Local energies for the transverse-field Ising model on a graph of six sites and seven bonds

The bonds ⟨ij⟩ are 1–2, 1–3, 2–3, 3–4, 3–5, 3–6, 5–6. With Pauli matrices, H = Σ J ZᵢZⱼ − Σ h Xᵢ. Enclose the lowest eigenvalue E₀ for
  (a) J = 2; h = 1
  (b) J = −1; h = 2

Bounds are rounded outwards (lower ones down, upper ones up). Percentages come from the rounded numbers as printed.

(a) No off-diagonal element is positive, so by Perron–Frobenius some ground state is nonnegative and has every symmetry. Up to the site permutations (1 5 2 6) and (1 2), and flipping all spins, the amplitudes (with their weights) are ψ₁ on ↑↑↑↑↑↑ (2), ψ₂ on ↓↑↑↑↑↑ (8), ψ₃ on ↑↑↓↑↑↑ (2), ψ₄ on ↑↑↑↓↑↑ (2), ψ₅ on ↓↓↑↑↑↑ (4), ψ₆ on ↓↑↓↑↑↑ (8), ψ₇ on ↓↑↑↓↑↑ (8), ψ₈ on ↓↑↑↑↓↑ (8), ψ₉ on ↑↑↓↓↑↑ (2), ψ₁₀ on ↓↓↓↑↑↑ (4), ψ₁₁ on ↓↓↑↑↓↑ (8), ψ₁₂ on ↓↑↓↑↓↑ (8). The weight w counts the configurations that share an amplitude. H is symmetric for the squared norm Σ wψ², and ⟨H⟩ = Σ wψ(Hψ)/Σ wψ². On the amplitudes, H acts as
  (Hψ)₁ = 14ψ₁ − 4ψ₂ − ψ₃ − ψ₄
  (Hψ)₂ = −ψ₁ + 6ψ₂ − ψ₅ − ψ₆ − ψ₇ − 2ψ₈
  (Hψ)₃ = −ψ₁ − 6ψ₃ − 4ψ₆ − ψ₉
  (Hψ)₄ = −ψ₁ + 10ψ₄ − 4ψ₇ − ψ₉
  (Hψ)₅ = −2ψ₂ + 6ψ₅ − 2ψ₁₀ − 2ψ₁₁
  (Hψ)₆ = −ψ₂ − ψ₃ − 6ψ₆ − ψ₁₀ − ψ₁₁ − 2ψ₁₂
  (Hψ)₇ = −ψ₂ − ψ₄ + 2ψ₇ − ψ₁₀ − ψ₁₁ − 2ψ₁₂
  (Hψ)₈ = −2ψ₂ − 2ψ₈ − 2ψ₁₁ − 2ψ₁₂
  (Hψ)₉ = −ψ₃ − ψ₄ − 2ψ₉ − 4ψ₁₁
  (Hψ)₁₀ = −2ψ₅ − 2ψ₆ − 2ψ₇ + 2ψ₁₀
  (Hψ)₁₁ = −ψ₅ − ψ₆ − ψ₇ − 2ψ₈ − ψ₉ − 2ψ₁₁
  (Hψ)₁₂ = −2ψ₆ − 2ψ₇ − 2ψ₈ − 6ψ₁₂
The row sums are 8, 0, −12, 4, 0, −12, −4, −8, −8, −4, −8, −12, so E₀ ≥ −12 (Gershgorin).

For any positive ψ, the lowest level is a weighted average of the entry-by-entry ratios Hψ/ψ, as the overlap of ψ with that nonnegative ground state shows. So the least ratio is a lower bound (Barta), while ⟨H⟩ is an upper bound. ψ = (1, 1, 6, 1, 1, 5, 2, 2, 2, 2, 2, 5) gives Hψ = (3, −7, −59, −1, −4, −51, −12, −20, −19, −12, −18, −48), with ratios of about 3, −7, −9.83, −1, −4, −10.2, −6, −10, −9.5, −6, −9, −9.6. The least gives E₀ ≥ −51/5 = −10.2, and ⟨H⟩ = (6 − 56 − 708 − 2 − 16 − 2040 − 192 − 320 − 76 − 96 − 288 − 1920)/(2 + 8 + 72 + 2 + 4 + 200 + 32 + 32 + 8 + 16 + 32 + 200) = −1427/152 ≤ −9.3881.

ψ = (1, 2, 14, 1, 2, 12, 3, 5, 4, 3, 4, 11) gives Hψ = (−9, −16, −137, −7, −6, −117, −26, −44, −39, −28, −39, −106), with ratios of about −9, −8, −9.79, −7, −3, −9.75, −8.67, −8.8, −9.75, −9.33, −9.75, −9.64. The least gives E₀ ≥ −137/14 ≥ −9.7858, and ⟨H⟩ = (−18 − 256 − 3836 − 14 − 48 − 11232 − 624 − 1760 − 312 − 336 − 1248 − 9328)/(2 + 32 + 392 + 2 + 16 + 1152 + 72 + 200 + 32 + 36 + 128 + 968) = −7253/758 ≤ −9.5686.

Hence −9.7858 ≤ E₀ ≤ −9.5686, a gap of 6.1% of the trial energy's depth below the best unsymmetrized configuration (at −6). Numerically (uncertified) E₀ ≈ −9.6032, so the lower bound has 84% of the slack.

(b) Now
  (Hψ)₁ = −7ψ₁ − 8ψ₂ − 2ψ₃ − 2ψ₄
  (Hψ)₂ = −2ψ₁ − 3ψ₂ − 2ψ₅ − 2ψ₆ − 2ψ₇ − 4ψ₈
  (Hψ)₃ = −2ψ₁ + 3ψ₃ − 8ψ₆ − 2ψ₉
  (Hψ)₄ = −2ψ₁ − 5ψ₄ − 8ψ₇ − 2ψ₉
  (Hψ)₅ = −4ψ₂ − 3ψ₅ − 4ψ₁₀ − 4ψ₁₁
  (Hψ)₆ = −2ψ₂ − 2ψ₃ + 3ψ₆ − 2ψ₁₀ − 2ψ₁₁ − 4ψ₁₂
  (Hψ)₇ = −2ψ₂ − 2ψ₄ − ψ₇ − 2ψ₁₀ − 2ψ₁₁ − 4ψ₁₂
  (Hψ)₈ = −4ψ₂ + ψ₈ − 4ψ₁₁ − 4ψ₁₂
  (Hψ)₉ = −2ψ₃ − 2ψ₄ + ψ₉ − 8ψ₁₁
  (Hψ)₁₀ = −4ψ₅ − 4ψ₆ − 4ψ₇ − ψ₁₀
  (Hψ)₁₁ = −2ψ₅ − 2ψ₆ − 2ψ₇ − 4ψ₈ − 2ψ₉ + ψ₁₁
  (Hψ)₁₂ = −4ψ₆ − 4ψ₇ − 4ψ₈ + 3ψ₁₂
The row sums are −19, −15, −9, −17, −15, −9, −13, −11, −11, −13, −11, −9, so E₀ ≥ −19.

ψ = (5, 3, 2, 4, 3, 2, 3, 2, 2, 3, 2, 2) gives Hψ = (−71, −43, −24, −58, −41, −22, −35, −26, −26, −35, −26, −22), with ratios of about −14.2, −14.33, −12, −14.5, −13.67, −11, −11.67, −13, −13, −11.67, −13, −11. The least gives E₀ ≥ −29/2 = −14.5, and ⟨H⟩ = (−710 − 1032 − 96 − 464 − 492 − 352 − 840 − 416 − 104 − 420 − 416 − 352)/(50 + 72 + 8 + 32 + 36 + 32 + 72 + 32 + 8 + 36 + 32 + 32) = −219/17 ≤ −12.8823.

ψ = (19, 10, 6, 14, 9, 5, 8, 6, 7, 7, 6, 5) gives Hψ = (−253, −136, −74, −186, −119, −63, −102, −78, −81, −95, −76, −61), with ratios of about −13.32, −13.6, −12.33, −13.29, −13.22, −12.6, −12.75, −13, −11.57, −13.57, −12.67, −12.2. The least gives E₀ ≥ −68/5 = −13.6, and ⟨H⟩ = (−9614 − 10880 − 888 − 5208 − 4284 − 2520 − 6528 − 3744 − 1134 − 2660 − 3648 − 2440)/(722 + 800 + 72 + 392 + 324 + 200 + 512 + 288 + 98 + 196 + 288 + 200) = −1217/93 ≤ −13.0860.

Hence −13.6 ≤ E₀ ≤ −13.0860, a gap of 8.4% of the trial energy's depth below the best unsymmetrized configuration (at −7). Numerically E₀ ≈ −13.1115, so the lower bound has 95% of the slack.